Raising a lower bound with dressed operators: 7 electrons in 5 orbitals of F···F···NH₂ with F1 1.37 Å from F2 and 1.97 Å from N

The reacting complex F···F···NH₂, with F1 1.37 Å from F2 and 1.97 Å from N, in a straight line. Bond lengths in Å: N–H5 1.01. We keep 7 electrons in 5 localized ROHF/6-31G* orbitals of the doublet, and freeze the other 20. Filled in the mean field: 1 = s(F1), 2 = σ(N–H5), 3 = sp(N). Half filled: 4 = p(N). Empty: 5 = σ*(N–H5).

Let a_p and b_p remove an up and a down electron from orbital p, and E_pq = a_p†a_q + b_p†b_q. Then H = Σ h_pq E_pq + ½ Σ (pq|rs) (E_pq E_rs − δ_qr E_ps) is defined by these rounded integrals, with h_pq = h_qp and (pq|rs) = (qp|rs) = (rs|pq). Any others are set to zero. That can drop small repulsion integrals, apart from their mean field, which we add to h. With that and the rounding, this H is only a model of the active space. Energies are in millihartree.
h11 = −3859, h22 = −3617, h33 = −3538, h44 = −3301, h55 = −2535, h12 = 3, h13 = −74, h14 = 50, h15 = −5, h23 = −245, h24 = 43, h25 = −484, h34 = 83, h35 = −21, h45 = −7
(11|11) = 944, (11|22) = 249, (11|33) = 312, (11|44) = 298, (11|55) = 239, (22|22) = 771, (22|33) = 506, (22|44) = 561, (22|55) = 679, (33|33) = 759, (33|44) = 608, (33|55) = 493, (44|44) = 663, (44|55) = 520, (55|55) = 660
(13|13) = 3, (14|14) = 7, (23|23) = 27, (24|24) = 47, (25|25) = 170, (34|34) = 76, (35|35) = 37, (45|45) = 26
(11|13) = 5, (11|14) = 46, (11|15) = 10, (11|23) = 6, (11|24) = −19, (11|25) = 27, (11|34) = −44, (11|35) = −8, (11|45) = −2, (22|12) = −4, (22|13) = −2, (22|14) = −19, (22|15) = −2, (22|23) = 27, (22|24) = −2, (22|25) = 48, (22|34) = 2, (22|35) = 45, (33|12) = −2, (33|13) = −3, (33|14) = −23, (33|23) = 26, (33|25) = 140, (33|34) = 2, (33|35) = −24, (33|45) = 5, (44|12) = −2, (44|14) = −24, (44|23) = 24, (44|24) = −3, (44|25) = 140, (44|45) = 3, (55|12) = −3, (55|13) = −2, (55|14) = −17, (55|15) = −2, (55|23) = 14, (55|25) = 12, (55|34) = 2, (55|35) = 34
(12|24) = −2, (13|24) = −3, (13|25) = −2, (13|34) = −8, (14|25) = −6, (23|25) = 20, (23|35) = 23, (24|25) = −2, (24|34) = 32, (24|45) = 29, (25|35) = −13, (25|45) = 3, (34|45) = 18

E₀ is the lowest energy of this finite-basis H for 7 electrons with total spin 1/2. ⟨H⟩ is linear in the moments γ_pq = ⟨E_pq⟩ and Γ(pq|rs) = ⟨E_pq E_rs⟩ − δ_qr γ_ps, the spin-free one- and two-electron reduced density matrices (RDMs). As H is real, we can take the state to be real, with γ_pq = γ_qp and Γ(pq|rs) = Γ(rs|pq) = Γ(qp|sr). Minimizing ⟨H⟩ over all values of the moments that meet a chosen set of necessary conditions is a semidefinite program, and gives a lower bound (the variational 2-RDM method, or bootstrap).

Our operators are the excitations E_pq, the triplet excitations M_pq = √6 b_p†a_q, the singlet pairs S_pq = b_q a_p + b_p a_q, the triplet pairs T_pq = √6 a_q a_p, the hole pairs S† and T†, and c_p = √2 a_p and c†. The square roots only clear fractions. Averaging a state over all directions of its spin leaves γ and Γ unchanged, so we always do so, for trial states too. Then γ and Γ determine the averages of our operators' products. Normal ordering gives
⟨S_pq†S_rs⟩ = Γ(pr|qs) + Γ(ps|qr)
⟨T_pq†T_rs⟩ = Γ(pr|qs) − Γ(ps|qr)
For holes, add 2δ_pq w_rs + 2δ_rs w_pq − δ_ps w_rq − δ_rq w_ps to each Γ(pq|rs), where w = δ − γ.

The N-representability conditions that we impose are:
- Sum rules, two for the number of electrons and one for the total spin: Σ γ_pp = 7, Σ_r Γ(pq|rr) = 6γ_pq and Σ Γ(pq|qp) = −12.
- Box bounds: 0 ≤ γ_pp ≤ 2, 0 ≤ Γ(pp|qq) ≤ 4, and any other γ is within ±1 and Γ within ±2.
- ⟨A†A⟩ ≥ 0 for each single operator A above.
- The square O†O has ⟨O†O⟩ ≥ 0 for every real combination O of the operators in a chosen basis, so that their moment matrix ⟨A†B⟩ is positive semidefinite. It has a block for each type of operator, and the constant 1 counts as type E. Complete blocks give the P (S, T), Q (S†, T†) and G (E, M) conditions.

This H is small enough to diagonalize, so we do that first. To make a trial state, we take the main kets of the exact lowest state, and optimize and round their amplitudes. This trial state, which we don't normalize, gives an upper bound. In its kets, pq creates the singlet pair a_p†b_q† + a_q†b_p†, pp creates a_p†b_p†, and a lone p creates a_p†.
ψ = 200|11 22 33 4⟩ − 19|11 33 55 4⟩ + 7|11 33 45 2⟩ − 4|11 22 55 4⟩ − 4|11 23 55 4⟩ + 3|11 25 33 4⟩ − 2|11 22 34 5⟩
Its energy is U ≈ −15861.932, and its correlation energy, counted from its first ket, is 18.9. The orbitals hold 2.00, 1.98, 2.00, 1.00 and 0.02 electrons. By the gap we mean U minus the lower bound, and by a gain or loss a rise or fall of the lower bound. We also solve with complete blocks beforehand, and use that bound and E₀ to judge our progress and decide when to stop.

We start with these operators in the basis:
Complete blocks: E, M
The bound is then −15881.27.

The solver's cost grows with the size of the moment matrix, so here we add dressed operators: fixed combinations of up to 7 terms, each of which takes only one row. To find candidates, we take the matrix that each block would have if it were complete, as 1 − θ times its value at the minimizer plus θ times its value in ψ. We search it for small submatrices with a negative eigenvalue, and round the lowest eigenvectors of the most promising. There are three ways to use each: imposing only its own square, adding it to the basis as one operator, so that it can mix with the others in its block, and adding each of its terms separately. Each way includes the one before. At each step we try each candidate as one operator, and keep the one that gains most. Afterwards we compare the three ways for the winner and a random sample of the others. Choices are made before rounding, and ties or very near ties are broken arbitrarily. Gains, losses and computed bounds follow from the rounded gaps, so a very small gain or loss shows as zero. Moments, matrix entries, weights and other diagnostics are each rounded from unrounded values, so they can disagree in the last digits, or show as zero when small. Numbers are computed in floating point unless they are called proved. Proved bounds are rounded outwards, and the windows between them come from the printed numbers, as do percentages. By the minimizer we mean the optimal moments, taken near their analytic centre if they aren't unique.

The dual solution is a certificate: it writes ⟨H⟩ as the bound plus nonnegative terms, such as weighted squares. A term's slack is its value in ψ, so the slacks add up to the gap and show where the bound, or ψ, falls short. In a tight certificate, an operator's square can therefore have a large weight only if the operator nearly annihilates ψ. A certificate's split into squares isn't unique, so squares that we quote in different places can come from different splits. If a square averages to −v at the minimizer, forcing it up to zero should raise the bound by about kv²/2, where k is its stiffness. A new operator often gains more than that, since it allows other squares too. One extra solve gives the stiffness of every square: 1/k = gᵀ(∇²Φ)⁻¹g, where g is the gradient of that average with respect to the independent moments, and Φ = −μ Σ log det is the interior-point solver's barrier, summed over the blocks and scalar inequalities, at the central path's point with μ = gap/200.

Step 1. The gap is 19.34. We try 11 candidates, and show 6.
The minimizer has Γ(24|24) = −0.17 (0.00 in ψ; coefficient 47 in ⟨H⟩, counting every term with this moment), γ44 = 1.05 (1.00 in ψ), γ22 = 1.97, Γ(22|22) = 1.96 and Γ(44|44) = 0.10. For O = S44† + 0.9 S22†,
⟨O†O⟩ = [4 − 4γ44 + 2Γ(44|44)] + 0.81[4 − 4γ22 + 2Γ(22|22)] + 3.6Γ(24|24) = 0.00 + 0.03 − 0.61 = −0.58, against 0.029 in ψ.
θ | O | ⟨O†O⟩ | in ψ | k | kv²/2 | gain from its square | as one operator | as separate terms
0 | S55 + 0.5 S44 + 0.2 S22 | −0.083 | 0.048 | 93 | 0.32 | 0.35 | 0.35 | 0.58
0 | S44† + 0.8 S33† + 0.6 S22† | −1.1 | 0.02 | 33 | 20 | 9.16 | 9.16 | 9.77
0 | S33† + S44† | −0.86 | 0.002 | 38 | 14 | 8.74 | 8.74 | 8.74
0.7 | S44† + 0.8 S33† + 0.7 S22† + 0.1 S55† | −1.3 | <0.01 | 27 | 23 | 10.11 | 10.11 | 12.56
0 | S44† + 0.9 S22† | −0.58 | 0.029 | 51 | 8.6 | 3.39 | 3.39 | 3.48
0.7 | T34† + 0.6 T24† | −0.043 | 0.0047 | 1300 | 1.2 | 0.88 | 0.88 | 0.91
We keep S44† + 0.8 S33† + 0.7 S22† + 0.1 S55†. To see why S22† and S55† go together, note that S22†|11 33 55 4⟩ = S55†|11 22 33 4⟩. These kets have amplitudes −19 and 200 in ψ, so they cancel in S22† + 0.095 S55†. Its square averages to 0 in ψ, against 0.036 for S22† alone.

Step 2. The gap is 9.23. We try 12 candidates, and show 6.
Slack in each block or other part of the certificate, leaving out any that rounds to zero: E 5.3, M 3.9.
Terms with most slack, taking at most one from each block: the square of E34 + 0.89 E45 + 0.5 E24 − 0.23 + … with weight 100 has 2.5; the square of M45 + 0.64 M34 − 0.52 M12 − 0.09 M11 + … with weight 41 has 2.1.
The off-diagonal moments that lower the minimizer's energy most, relative to ψ, are Γ(24|34) = −0.12 (0.00 in ψ; coefficient 64 in ⟨H⟩), Γ(25|25) = −0.220 (−0.188 in ψ; coefficient 170 in ⟨H⟩) and Γ(25|33) = −0.024 (−0.009 in ψ; coefficient 280 in ⟨H⟩).
The minimizer has Γ(24|34) = −0.12 (0.00 in ψ; coefficient 64 in ⟨H⟩) and Γ(24|24) = 0.07 (0.00 in ψ; coefficient 47 in ⟨H⟩). For A = S44†, B = S23† and C = S22†,
⟨A†A⟩ = 4 − 4γ44 + 2Γ(44|44) = 0
⟨A†B⟩ = 2Γ(24|34) = −0.24, ⟨B†B⟩ = 2 − γ22 − γ33 + Γ(22|33) + Γ(23|32) = 0.01
⟨A†C⟩ = 2Γ(24|24) = 0.15, ⟨B†C⟩ = −2γ23 + 2Γ(22|23) = −0.01, ⟨C†C⟩ = 4 − 4γ22 + 2Γ(22|22) = 0.05
So O = A + 0.8B − 0.4C has ⟨O†O⟩ = −0.48, against 0.012 in ψ.
θ | O | ⟨O†O⟩ | in ψ | k | kv²/2 | gain from its square | as one operator | as separate terms
0 | S55 + 0.5 S44 + 0.1 S22 + 0.1 S33 | −0.059 | 0.029 | 82 | 0.14 | 0.14 | 0.14 | 1.07
0 | S55 + 0.7 S44 + 0.1 S33 | −0.037 | 0.065 | 40 | 0.03 | 0.03 | 0.03 | 0.03
0 | S33† + 0.1 S55† | −0.020 | 0.025 | 3500 | 0.70 | 0.47 | 1.45 | 2.04
0 | S44† + 0.8 S23† − 0.4 S22† | −0.48 | 0.012 | 88 | 10 | 4.40 | 4.54 | 5.70
0.7 | S44† + 0.8 S23† + 0.4 S33† − 0.3 S22† | −0.53 | 0.005 | 72 | 10 | 3.65 | 3.76 | 5.84
0.7 | T13† + 0.8 T12† − 0.6 T34† − 0.2 T24† | −0.0013 | 0.00038 | 1200 | <0.01 | 0.00 | 0.00 | 0.02
We keep S44† + 0.8 S23† − 0.4 S22†. Since S22† puts an electron into the nearly full σ(N–H5), it nearly annihilates ψ, and its square averages to only 0.036 there.

Step 3. The gap is 4.69. We try 13 candidates, and show 5.
Terms with most slack: the square of E45 + 0.91 E34 + 0.83 E24 − 0.54 + … with weight 48 has 1.1; the square of M35 + 0.89 M25 + 0.72 M12 − 0.57 M45 + … with weight 30 has 0.9; the square of S23† + 0.97 S44† − 0.7 S22† − 0.22 S33† + … with weight 20 has 0.30.
Off the diagonal, the energy is lowered most by Γ(25|25) = −0.211 (−0.188 in ψ; coefficient 170 in ⟨H⟩), Γ(25|33) = −0.020 (−0.009 in ψ; coefficient 280 in ⟨H⟩), Γ(35|35) = −0.11 (−0.04 in ψ; coefficient 37 in ⟨H⟩) and Γ(34|45) = −0.08 (−0.02 in ψ; coefficient 36 in ⟨H⟩).
The minimizer has γ44 = 1.011 (1.000 in ψ). For A = T34†, B = T24† and C = T45†,
⟨A†A⟩ = 6 − 3γ33 − 3γ44 + Γ(33|44) − Γ(34|43) = 0.0017
⟨A†B⟩ = −3γ23 + Γ(23|44) − Γ(24|43) = −0.0061, ⟨B†B⟩ = 6 − 3γ22 − 3γ44 + Γ(22|44) − Γ(24|42) = 0.018
⟨A†C⟩ = 3γ35 + Γ(34|45) − Γ(35|44) = −0.065, ⟨B†C⟩ = 3γ25 + Γ(24|45) − Γ(25|44) = −0.08, ⟨C†C⟩ = 6 − 3γ44 − 3γ55 + Γ(44|55) − Γ(45|54) = 2.94
So O = A + 0.4B + 0.03C has ⟨O†O⟩ = −0.0035, against 0.0028 in ψ.
θ | O | ⟨O†O⟩ | in ψ | k | kv²/2 | gain from its square | as one operator | as separate terms
0 | S55 + 0.5 S44 + 0.1 S22 + 0.05 S33 | −0.026 | 0.0070 | 130 | 0.04 | 0.06 | 0.06 | 0.50
0 | S44† − 0.7 S33† + 0.4 S22† + 0.4 S23† | −0.15 | 0.001 | 11 | 0.12 | 0.09 | 1.07 | 1.30
0.7 | S44† − 0.8 S33† + 0.4 S22† + 0.4 S23† | −0.16 | 0.001 | 9.4 | 0.12 | 0.09 | 1.06 | 1.30
0 | S33† + 0.06 S55† | −0.011 | 0.0063 | 7400 | 0.45 | 0.45 | 1.19 | 1.20
0 | T34† + 0.4 T24† + 0.03 T45† | −0.0035 | 0.0028 | 5300 | 0.03 | 0.03 | 0.03 | 0.03
We keep S33† + 0.06 S55†. Since S33† puts an electron into the nearly full sp(N), it nearly annihilates ψ, and its square averages to only 0.0016 there.

Step 4. The gap is 3.50. We try 11 candidates, and show 4.
Slack by part: single operators 0.36, E 1.34, M 1.52, S† 0.28.
The minimizer has γ44 = 1.008 (1.000 in ψ). For A = T34†, B = T24† and C = T45†,
⟨A†A⟩ = 6 − 3γ33 − 3γ44 + Γ(33|44) − Γ(34|43) = 0
⟨A†B⟩ = −3γ23 + Γ(23|44) − Γ(24|43) = −0.010, ⟨B†B⟩ = 6 − 3γ22 − 3γ44 + Γ(22|44) − Γ(24|42) = 0.027
⟨A†C⟩ = 3γ35 + Γ(34|45) − Γ(35|44) = −0.07, ⟨B†C⟩ = 3γ25 + Γ(24|45) − Γ(25|44) = −0.08, ⟨C†C⟩ = 6 − 3γ44 − 3γ55 + Γ(44|55) − Γ(45|54) = 2.95
So O = A + 0.4B + 0.03C has ⟨O†O⟩ = −0.0071, against 0.0028 in ψ.
θ | O | ⟨O†O⟩ | in ψ | k | kv²/2 | gain from its square | as one operator | as separate terms
0.7 | S55 + 0.9 S44 + 0.1 S22 | −0.088 | 0.0049 | 28 | 0.11 | 0.07 | 0.07 | 0.10
0 | S44† + 0.8 S11† − 0.4 S35† − 0.3 S24† + 0.3 S25† | −0.022 | 0.0011 | 80 | 0.02 | 0.04 | 0.05 | 0.32
0.7 | S44† + 0.9 S11† − 0.4 S35† | −0.020 | <0.0001 | 68 | 0.01 | 0.03 | 0.04 | 0.15
0 | T34† + 0.4 T24† + 0.03 T45† | −0.0071 | 0.0028 | 8400 | 0.21 | 0.18 | 0.18 | 0.31
We keep T34† + 0.4 T24† + 0.03 T45†.

Step 5. The gap is 3.32. We try 11 candidates, and show 5.
Terms with most slack: the square of E34 + 0.87 E24 + 0.7 E45 − 0.54 E13 + … with weight 64 has 1.0; the square of M12 + 0.65 M13 − 0.6 M45 − 0.4 M34 + … with weight 35 has 0.5.
The minimizer has Γ(45|45) = −0.036 (0.00 in ψ; coefficient 26 in ⟨H⟩), Γ(44|44) = 0.019 and Γ(55|55) = 0.021. For O = S44 + S55,
⟨O†O⟩ = 2Γ(44|44) + 2Γ(55|55) + 4Γ(45|45) = 0.038 + 0.042 − 0.144 = −0.064, against 0.040 in ψ.
θ | O | ⟨O†O⟩ | in ψ | k | kv²/2 | gain from its square | as one operator | as separate terms
0.7 | S55 + 0.9 S44 + 0.1 S22 | −0.094 | 0.0049 | 30 | 0.13 | 0.12 | 0.12 | 0.17
0 | S44 + S55 | −0.064 | 0.040 | 24 | 0.05 | 0.05 | 0.05 | 0.05
0 | S44† − 0.7 S33† | −0.0058 | 0.00077 | 6200 | 0.10 | 0.12 | 0.22 | 0.25
0 | S44† − 0.8 S35† | −0.011 | 0.0001 | 1400 | 0.08 | 0.08 | 0.13 | 0.17
0 | T34† − 0.3 T25† + 0.1 T24† + 0.02 T45† | −0.0018 | 0.0026 | 7000 | 0.01 | 0.01 | 0.03 | 0.13
We keep S44† − 0.7 S33†.

Step 6. The gap is 3.10. We try 10 candidates, and show 5.
The minimizer has γ44 = 1.008 (1.000 in ψ). For A = T34†, B = T24†, C = T25† and D = T45†,
⟨A†A⟩ = 6 − 3γ33 − 3γ44 + Γ(33|44) − Γ(34|43) = 0
⟨A†B⟩ = −3γ23 + Γ(23|44) − Γ(24|43) = −0.0028, ⟨B†B⟩ = 6 − 3γ22 − 3γ44 + Γ(22|44) − Γ(24|42) = 0.023
⟨A†C⟩ = Γ(23|54) − Γ(24|53) = 0.0011, ⟨B†C⟩ = −3γ45 + Γ(22|45) − Γ(24|52) = 0.001, ⟨C†C⟩ = 6 − 3γ22 − 3γ55 + Γ(22|55) − Γ(25|52) = 0.003
⟨A†D⟩ = 3γ35 + Γ(34|45) − Γ(35|44) = −0.035, ⟨B†D⟩ = 3γ25 + Γ(24|45) − Γ(25|44) = −0.08, ⟨C†D⟩ = −3γ24 + Γ(24|55) − Γ(25|54) = −0.02, ⟨D†D⟩ = 6 − 3γ44 − 3γ55 + Γ(44|55) − Γ(45|54) = 2.95
So O = A + 0.2B − 0.2C + 0.02D has ⟨O†O⟩ = −0.0013, against 0.0016 in ψ.
θ | O | ⟨O†O⟩ | in ψ | k | kv²/2 | gain from its square | as one operator | as separate terms
0 | S55 + 0.8 S44 + 0.1 S22 | −0.10 | 0.005 | 48 | 0.24 | 0.26 | 0.26 | 0.29
0 | S44 + 0.9 S55 | −0.075 | 0.033 | 35 | 0.10 | 0.13 | 0.13 | 0.13
0.7 | S55 + 0.9 S44 + 0.1 S22 | −0.11 | 0.005 | 37 | 0.22 | 0.25 | 0.25 | 0.29
0 | S44† + 0.7 S11† − 0.6 S35† − 0.2 S22† | −0.026 | 0.0019 | 120 | 0.04 | 0.05 | 0.08 | 0.24
0 | T34† + 0.2 T24† − 0.2 T25† + 0.02 T45† | −0.0013 | 0.0016 | 17000 | 0.01 | 0.01 | 0.03 | 0.15
We keep S55 + 0.8 S44 + 0.1 S22. Note that S55|11 33 55 4⟩ = S22|11 22 33 4⟩. These kets have amplitudes −19 and 200 in ψ, so they cancel in S55 + 0.095 S22. Its square averages to 0.0048 in ψ, against 0.040 for S55 alone.

Step 7. The gap is 2.844. We try 12 candidates, and show 5.
The minimizer has γ44 = 1.010 (1.000 in ψ) and Γ(24|54) = −0.004 (0.000 in ψ; coefficient 58 in ⟨H⟩). For A = S25† and B = S44†,
⟨A†A⟩ = 2 − γ22 − γ55 + Γ(22|55) + Γ(25|52) = 0
⟨A†B⟩ = 2Γ(24|54) = −0.009, ⟨B†B⟩ = 4 − 4γ44 + 2Γ(44|44) = 0
So O = A + B has ⟨O†O⟩ = −0.018, against less than 0.0001 in ψ.
θ | O | ⟨O†O⟩ | in ψ | k | kv²/2 | gain from its square | as one operator | as separate terms
0 | S55 + 0.4 S44 + 0.1 S22 + 0.04 S33 | −0.0093 | 0.0050 | 2400 | 0.10 | 0.072 | 0.076 | 0.117
0.7 | S55 + 0.4 S44 + 0.1 S22 − 0.04 S23 + 0.02 S33 | −0.010 | 0.0002 | 2700 | 0.14 | 0.082 | 0.111 | 0.231
0.7 | S44† + 0.7 S11† + 0.5 S25† − 0.4 S35† | −0.028 | <0.0001 | 110 | 0.043 | 0.058 | 0.139 | 0.417
0 | S34† + 0.07 S45† | −0.0047 | 0.0034 | 19000 | 0.21 | 0.194 | 0.199 | 0.392
0 | S25† + S44† | −0.018 | <0.0001 | 590 | 0.10 | 0.076 | 0.151 | 0.201
We keep S34† + 0.07 S45†.

Step 8. The gap is 2.645. We try 9 candidates, and show 6.
The minimizer has γ44 = 1.007 (1.000 in ψ) and Γ(14|14) = −0.005 (0.000 in ψ; coefficient 7 in ⟨H⟩). For A = S44†, B = S11†, C = S25† and D = S35†,
⟨A†A⟩ = 4 − 4γ44 + 2Γ(44|44) = 0
⟨A†B⟩ = 2Γ(14|14) = −0.010, ⟨B†B⟩ = 4 − 4γ11 + 2Γ(11|11) = 0
⟨A†C⟩ = 2Γ(24|54) = −0.009, ⟨B†C⟩ = 2Γ(12|15) = 0.000, ⟨C†C⟩ = 2 − γ22 − γ55 + Γ(22|55) + Γ(25|52) = 0
⟨A†D⟩ = 2Γ(34|54) = 0.008, ⟨B†D⟩ = 2Γ(13|15) = 0, ⟨C†D⟩ = −γ23 + Γ(23|55) + Γ(25|53) = −0.001, ⟨D†D⟩ = 2 − γ33 − γ55 + Γ(33|55) + Γ(35|53) = 0.00
So O = A + 0.7B + 0.6C − 0.4D has ⟨O†O⟩ = −0.031, against less than 0.0001 in ψ.
θ | O | ⟨O†O⟩ | in ψ | k | kv²/2 | gain from its square | as one operator | as separate terms
0 | S55 + 0.5 S25 + 0.5 S44 + 0.1 S22 + 0.03 S33 | −0.011 | 0.0046 | 2300 | 0.14 | 0.082 | 0.112 | 0.175
0.7 | S55 + 0.5 S25 + 0.5 S44 − 0.2 S35 + 0.1 S22 − 0.04 S23 + 0.02 S33 | −0.015 | 0.0006 | 1900 | 0.21 | 0.108 | 0.152 | 0.291
0 | S11† + S44† | −0.020 | 0 | 62 | 0.012 | 0.019 | 0.025 | 0.060
0 | S44† + 0.7 S11† + 0.6 S25† − 0.4 S35† | −0.031 | <0.0001 | 100 | 0.048 | 0.065 | 0.136 | 0.338
0 | S34† + 0.03 S45† | −0.0012 | 0.00095 | 680000 | 0.49 | 0.178 | 0.193 | 0.193
0 | T34† + 0.2 T24† + 0.02 T45† | −0.0011 | 0.0015 | 300000 | 0.18 | 0.130 | 0.137 | 0.152
We keep S34† + 0.03 S45†. Note that S34†|11 22 34 5⟩ = 2 S45†|11 22 33 4⟩. These kets have amplitudes −2 and 200 in ψ, so they cancel in S34† + 0.02 S45†. Its square averages to 0.00083 in ψ, against 0.0012 for S34† alone.

Step 9. The gap is 2.452. We try 9 candidates, and show 5.
Slack by part: single operators 0.22, E 0.95, M 0.70, S 0.02, S† 0.41, T† 0.15.
The minimizer has γ44 = 1.006 (1.000 in ψ) and Γ(14|14) = −0.005 (0.000 in ψ; coefficient 7 in ⟨H⟩). For A = S11† and B = S44†,
⟨A†A⟩ = 4 − 4γ11 + 2Γ(11|11) = 0
⟨A†B⟩ = 2Γ(14|14) = −0.010, ⟨B†B⟩ = 4 − 4γ44 + 2Γ(44|44) = 0
So O = A + B has ⟨O†O⟩ = −0.020, against 0 in ψ.
θ | O | ⟨O†O⟩ | in ψ | k | kv²/2 | gain from its square | as one operator | as separate terms
0 | S25 + 0.8 S55 + 0.6 S44 + 0.1 S22 | −0.010 | 0.0074 | 1100 | 0.055 | 0.060 | 0.066 | 0.087
0.7 | S55 + 0.6 S44 + 0.5 S25 − 0.2 S35 + 0.1 S22 − 0.04 S23 + 0.02 S33 | −0.015 | 0.0006 | 1400 | 0.16 | 0.088 | 0.117 | 0.200
0 | S11† + S44† | −0.020 | 0 | 64 | 0.013 | 0.018 | 0.030 | 0.075
0 | S44† − 0.9 S35† | −0.013 | 0.0001 | 680 | 0.057 | 0.073 | 0.156 | 0.171
0 | S25† + S44† | −0.017 | <0.0001 | 560 | 0.081 | 0.076 | 0.165 | 0.212
We keep S25† + S44†.

Step 10. The gap is 2.287. We try 9 candidates, and show 5.
Terms with most slack: the square of M55 − M22 − 0.31 M33 − 0.3 M32 + … with weight 42 has 0.40; the square of E34 + 0.85 E24 + 0.45 E45 − 0.41 E12 + … with weight 60 has 0.39; the square of S33† + 0.23 S22† + 0.2 S44† + 0.14 S23† + … with weight 128 has 0.25.
The minimizer has Γ(45|45) = −0.0071 (0.000 in ψ; coefficient 26 in ⟨H⟩), Γ(35|35) = −0.080 (−0.04 in ψ; coefficient 37 in ⟨H⟩), Γ(22|22) = 1.98, Γ(23|23) = 0.01, Γ(24|24) = 0.001, Γ(25|25) = −0.191, Γ(33|33) = 1.99, Γ(34|34) = 0.000, Γ(44|44) = 0.013 and Γ(55|55) = 0.0216. For O = S55 + 0.4 S44 + 0.1 S22 + 0.04 S33,
⟨O†O⟩ = 2Γ(55|55) + 0.32Γ(44|44) + 0.02Γ(22|22) + 0.0032Γ(33|33) + 1.6Γ(45|45) + 0.4Γ(25|25) + 0.16Γ(35|35) + 0.16Γ(24|24) + 0.064Γ(34|34) + 0.016Γ(23|23) = 0.0933 (diagonal) − 0.1002 (cross terms) = −0.0069, against 0.0050 in ψ.
θ | O | ⟨O†O⟩ | in ψ | k | kv²/2 | gain from its square | as one operator | as separate terms
0 | S55 + 0.4 S44 + 0.1 S22 + 0.04 S33 | −0.0069 | 0.0050 | 4000 | 0.10 | 0.068 | 0.070 | 0.080
0 | S55 + 0.4 S44 + 0.1 S22 − 0.04 S23 + 0.04 S33 | −0.010 | 0.0018 | 3700 | 0.19 | 0.097 | 0.101 | 0.158
0 | T34† + 0.2 T24† + 0.02 T45† | −0.0010 | 0.0015 | 430000 | 0.22 | 0.132 | 0.146 | 0.179
0.7 | T14† + 0.4 T34† − 0.3 T12† + 0.1 T24† + 0.004 T45† | −0.00043 | 0.00012 | 35000 | 0.003 | 0.010 | 0.017 | 0.185
0.7 | T14† + 0.3 T34† + 0.07 T24† + 0.003 T45† | −0.00028 | 0.000071 | 72000 | 0.003 | 0.008 | 0.012 | 0.184
We keep T34† + 0.2 T24† + 0.02 T45†.

Step 11. The gap is 2.141. We try 7 candidates, and show 4.
The minimizer has γ44 = 1.006 (1.000 in ψ). For A = T34†, B = T14† and C = T24†,
⟨A†A⟩ = 6 − 3γ33 − 3γ44 + Γ(33|44) − Γ(34|43) = 0.00034
⟨A†B⟩ = −3γ13 + Γ(13|44) − Γ(14|43) = −0.00030, ⟨B†B⟩ = 6 − 3γ11 − 3γ44 + Γ(11|44) − Γ(14|41) = 0
⟨A†C⟩ = −3γ23 + Γ(23|44) − Γ(24|43) = −0.0037, ⟨B†C⟩ = −3γ12 + Γ(12|44) − Γ(14|42) = 0.0001, ⟨C†C⟩ = 6 − 3γ22 − 3γ44 + Γ(22|44) − Γ(24|42) = 0.023
So O = A + 0.7B + 0.2C has ⟨O†O⟩ = −0.00061, against 0.00081 in ψ.
θ | O | ⟨O†O⟩ | in ψ | k | kv²/2 | gain from its square | as one operator | as separate terms
0 | S55 + 0.4 S44 + 0.1 S22 + 0.04 S33 | −0.0074 | 0.0050 | 4000 | 0.11 | 0.071 | 0.073 | 0.084
0 | S55 + 0.4 S44 + 0.1 S22 − 0.04 S23 + 0.04 S33 | −0.010 | 0.0018 | 3800 | 0.19 | 0.101 | 0.107 | 0.163
0 | S25† + 0.5 S35† | −0.0012 | 0 | 66000 | 0.048 | 0.061 | 0.120 | 0.161
0 | T34† + 0.7 T14† + 0.2 T24† | −0.00061 | 0.00081 | 12000 | 0.002 | 0.005 | 0.031 | 0.038
We keep S25† + 0.5 S35†.

Step 12. The gap is 2.021. We try 8 candidates, and show 5.
The minimizer has γ44 = 1.006 (1.000 in ψ). For A = T34† and B = T24†,
⟨A†A⟩ = 6 − 3γ33 − 3γ44 + Γ(33|44) − Γ(34|43) = 0
⟨A†B⟩ = −3γ23 + Γ(23|44) − Γ(24|43) = −0.0048, ⟨B†B⟩ = 6 − 3γ22 − 3γ44 + Γ(22|44) − Γ(24|42) = 0.024
So O = A + 0.2B has ⟨O†O⟩ = −0.0010, against 0.00081 in ψ.
θ | O | ⟨O†O⟩ | in ψ | k | kv²/2 | gain from its square | as one operator | as separate terms
0 | S55 + 0.4 S44 + 0.1 S22 − 0.04 S23 + 0.04 S33 | −0.011 | 0.0018 | 3600 | 0.22 | 0.091 | 0.099 | 0.166
0.7 | S55 + 0.4 S44 + 0.1 S22 − 0.04 S23 + 0.03 S33 | −0.010 | 0.0006 | 4100 | 0.21 | 0.087 | 0.111 | 0.166
0 | S11† + S44† | −0.021 | 0 | 65 | 0.014 | 0.021 | 0.022 | 0.062
0 | T34† + 0.2 T24† | −0.0010 | 0.00081 | 100000 | 0.050 | 0.047 | 0.106 | 0.106
0.7 | T14† − 0.5 T12† + 0.4 T34† + 0.1 T24† | −0.00045 | 0.00013 | 33000 | 0.003 | 0.010 | 0.029 | 0.112
We keep S55 + 0.4 S44 + 0.1 S22 − 0.04 S23 + 0.03 S33.

Step 13. The gap is 1.910. We try 8 candidates, and show 6.
The minimizer has γ44 = 1.005 (1.000 in ψ). For A = T34†, B = T14†, C = T24† and D = T25†,
⟨A†A⟩ = 6 − 3γ33 − 3γ44 + Γ(33|44) − Γ(34|43) = 0.00013
⟨A†B⟩ = −3γ13 + Γ(13|44) − Γ(14|43) = −0.00035, ⟨B†B⟩ = 6 − 3γ11 − 3γ44 + Γ(11|44) − Γ(14|41) = 0
⟨A†C⟩ = −3γ23 + Γ(23|44) − Γ(24|43) = −0.0044, ⟨B†C⟩ = −3γ12 + Γ(12|44) − Γ(14|42) = 0.0003, ⟨C†C⟩ = 6 − 3γ22 − 3γ44 + Γ(22|44) − Γ(24|42) = 0.024
⟨A†D⟩ = Γ(23|54) − Γ(24|53) = 0.0005, ⟨B†D⟩ = Γ(12|45) − Γ(15|42) = 0.0000, ⟨C†D⟩ = −3γ45 + Γ(22|45) − Γ(24|52) = 0.0006, ⟨D†D⟩ = 6 − 3γ22 − 3γ55 + Γ(22|55) − Γ(25|52) = 0.003
So O = A + 0.4B + 0.2C − 0.2D has ⟨O†O⟩ = −0.0010, against 0.0010 in ψ.
θ | O | ⟨O†O⟩ | in ψ | k | kv²/2 | gain from its square | as one operator | as separate terms
0 | S11† + S44† | −0.019 | 0 | 64 | 0.012 | 0.018 | 0.020 | 0.064
0 | S34† + 0.5 S24† | −0.0014 | 0.0028 | 12000 | 0.012 | 0.015 | 0.381 | 0.381
0 | T34† + 0.2 T24† | −0.00067 | 0.00081 | 97000 | 0.022 | 0.023 | 0.077 | 0.077
0 | T34† + 0.4 T14† + 0.2 T24† − 0.2 T25† | −0.0010 | 0.0010 | 8900 | 0.004 | 0.005 | 0.021 | 0.083
0.7 | T14† − 0.4 T12† + 0.4 T34† + 0.1 T24† + 0.002 T45† | −0.00038 | 0.00011 | 41000 | 0.003 | 0.010 | 0.021 | 0.084
0.7 | T14† + 0.2 T34† + 0.05 T24† | −0.00013 | 0.000031 | 210000 | 0.002 | 0.007 | 0.013 | 0.083
We keep S34† + 0.5 S24†.

With 13 dressed operators, the bound is −15863.461 and the gap is 1.529. We stop here, because little is left to gain in this way. The operators' squares alone would leave a gap of 2.809, and their separate terms (18 operators) would leave 1.465.
For comparison, a greedy search with up to 13 plain operators, which also adds many operators at once and prunes them, picks these, with the gap after each: S33† and S44† → 10.60; S55† → 8.59; S22† → 6.78; S23† → 3.39; S34† and S45† → 2.809; S22, S44 and S55 → 2.479; S25† → 2.345; S24† → 2.210; S35† → 1.963.

Completing every block, which gives all of P, Q and G, would leave a gap of 1.312. Adding the T1 and T2 conditions as well, ⟨O†O + OO†⟩ ≥ 0 for every cubic O, would leave 0.139.

The sum-of-squares certificate for the conditions that we chose, rounded to rational numbers and verified in exact arithmetic, proves E₀ ≥ −15863.462. These are some of its main squares:
weight | operator | slack
331 | E14 − 0.15 E44 − 0.14 E33 + 0.68 + … | 0.02
264 | M25 − 0.19 M11 + 0.1 M55 − 0.09 M52 + … | 0.24
58 | E25 − 0.79 E35 − 0.72 E22 + 1.85 + … | 0.04
48 | M35 − 0.33 M32 − 0.15 M55 + 0.11 M11 + … | 0.07
43 | S34† + 0.81 S24† − 0.15 S25† − 0.11 S44† + … | 0.15
24 | E22 + 0.89 E55 + 0.83 E32 − 2.55 + … | 0.03
Note that M25|11 33 55 4⟩ = −M52|11 22 33 4⟩. These kets have amplitudes −19 and 200 in ψ, so they cancel in M25 − 0.095 M52. Its square averages to 0.0060 in ψ, against 0.059 for M25 alone.

With the trial state, we have proved −15863.462 ≤ E₀ ≤ −15861.932, a window of 1.530, or 8.1% of ψ's correlation energy. Our earlier diagonalization gave E₀ ≈ −15862.054, so the lower bound is off by 1.408 and the upper by 0.122.